Densest packings on the ABC-stacked kagome lattice that avoid given separations

The infinite ABC-stacked kagome lattice has sites (3,0,0), (1,1,0), (0,1,1), repeated with periods (2,0,1), (0,2,−1) and (−2,2,1), with metric R² = x² + xy + y² + 4z². Each site has an occupation n = 0 or 1. Pairs fall into symmetry classes, and no two particles may form a pair of an excluded class.

class | R² | example | pairs per site
1 | 3 | (3,0,0) to (1,1,0) | 2
2 | 5 | (1,1,0) to (0,1,1) | 2
3 | 8 | (−2,1,0) to (0,1,1) | 2
3′ | 8 | (0,3,0) to (0,1,1) | 1
4 | 9 | (3,0,0) to (0,3,0) | 2
5 | 11 | (3,0,0) to (0,1,1) | 4
6 | 12 | (3,0,0) to (−1,2,0), a site at its midpoint | 2
6′ | 12 | (−1,−1,0) to (1,1,0), no site at its midpoint | 1

Bound the greatest density θ of this hard-core gas, over all configurations, when the excluded classes are {1, 2, 3, 3′, 4}, {1, 2, 3, 3′, 4, 5}, {1, 2, 3, 3′, 4, 5, 6} or {1, 2, 3, 3′, 4, 5, 6, 6′}.

An inequality that holds in every state of a small cluster can be averaged over all the cluster's symmetry images. That makes it a linear constraint on θ = ⟨n⟩ in any configuration, periodic or not. Below, a, b, c, … are the values on a cluster's sites, in order, and brackets give the classes of their pairs.

Excluding {1, 2, 3, 3′, 4}.
On the pair a (3,0,0), b (1,1,0) [excluded], ⟨(1−a)(1−b)⟩ = 1 − 2θ ≥ 0. Hence θ ≤ 1/2.
On the equilateral triangle a (2,−1,0), b (3,0,0), c (1,1,0) [all pairs excluded], only one particle fits, so 1 − 3θ ≥ 0. Hence θ ≤ 1/3.
On the octahedron a (1,1,0), b (−1,2,0), c (0,3,0), d (0,1,1), e (1,2,1), f (−1,3,1) [all pairs excluded], only one particle fits, so 1 − 6θ ≥ 0. Hence θ ≤ 1/6.
With particles only at (1,0,2), with periods (2,2,0), (−2,4,0), (0,2,2) (6-site cell, space group C2/m), θ = 1/6 is attained.

Excluding {1, 2, 3, 3′, 4, 5}. The bound θ ≤ 1/6 still holds.
With the same packing, θ = 1/6 is attained.

Excluding {1, 2, 3, 3′, 4, 5, 6}.
On a cluster of 23 sites, optimized weights (not listed), checked on all 286 allowed states, give 34 − 283θ ≥ 0. Hence θ ≤ 34/283.
With particles only where 2x + y + 8z ≡ 0 mod 18 (9-site cell, space group C2/m), θ = 1/9, which is 23/2547 short.

Excluding {1, 2, 3, 3′, 4, 5, 6, 6′}.
On a (1,−2,0), b (−1,−1,0), c (2,−1,0), d (−2,1,0), e (1,1,0), f (−1,2,0), g (1,−1,1), k (−1,0,1), l (0,1,1) [all pairs excluded], only one particle fits, so 1 − 9θ ≥ 0. Hence θ ≤ 1/9.
With particles only at (1,1,0), (2,1,2), with periods (4,0,−1), (4,−4,1), (2,4,2) (18-site cell, space group P-1), θ = 1/9 is attained.

excluded classes | sites in the largest cluster that the bound uses | upper bound | packing's density | gap relative to that density
{1, 2, 3, 3′, 4} | 6 | 1/6 | 1/6 | 0
{1, 2, 3, 3′, 4, 5} | 6 | 1/6 | 1/6 | 0
{1, 2, 3, 3′, 4, 5, 6} | 23 | 34/283 | 1/9 | 8.1%
{1, 2, 3, 3′, 4, 5, 6, 6′} | 9 | 1/9 | 1/9 | 0